Pairing the squares of a quadratic Hamiltonian

A particle in the plane has coordinates x, y and momenta p, q, with [x, p] = [y, q] = i. Find the lowest energy E₀ of H = (p − 6y)² + (2x + q)² + x² + (x + y − p)².

E₀ is rounded down, and the product state's energy is rounded up. Percentages come from the rounded numbers as printed.

Number the squared operators in order, with [Lⱼ, Lₖ] = icⱼₖ. Then Lⱼ² + Lₖ² ≥ |cⱼₖ|, the difference being (Lⱼ ± iLₖ)†(Lⱼ ± iLₖ). The pairings give
  c₁₂ = −2 − 6 = −8 and c₃₄ = −1: H ≥ 9
  c₁₃ = −1 and c₄₂ = 2 + 1 = 3: H ≥ 4
  c₁₄ = −1 and c₂₃ = 0: H ≥ 1

Rotating L₂, L₃ and L₄ keeps H, and turns the first pairing's bound into n·(e ± b) for any unit vector n, where e and b are the two columns above. A rotation of all four makes two pairs that commute with each other, so the best n is sharp. Here e + b = (−9, 2, −1) and e − b = (−7, −4, −1), with squared lengths 86 and 66. So E₀ = √86 > 9.2736.

With symmetrized products, H = 6x² + 2xy − 2xp + 4xq + 37y² − 14yp + 2p² + q². The best centred product state has √(6·2 − 1²) + √(37·1) = √11 + √37 < 9.3994, which is 1.4% too high, while the best plain pairing, 9, is 3.0% too low.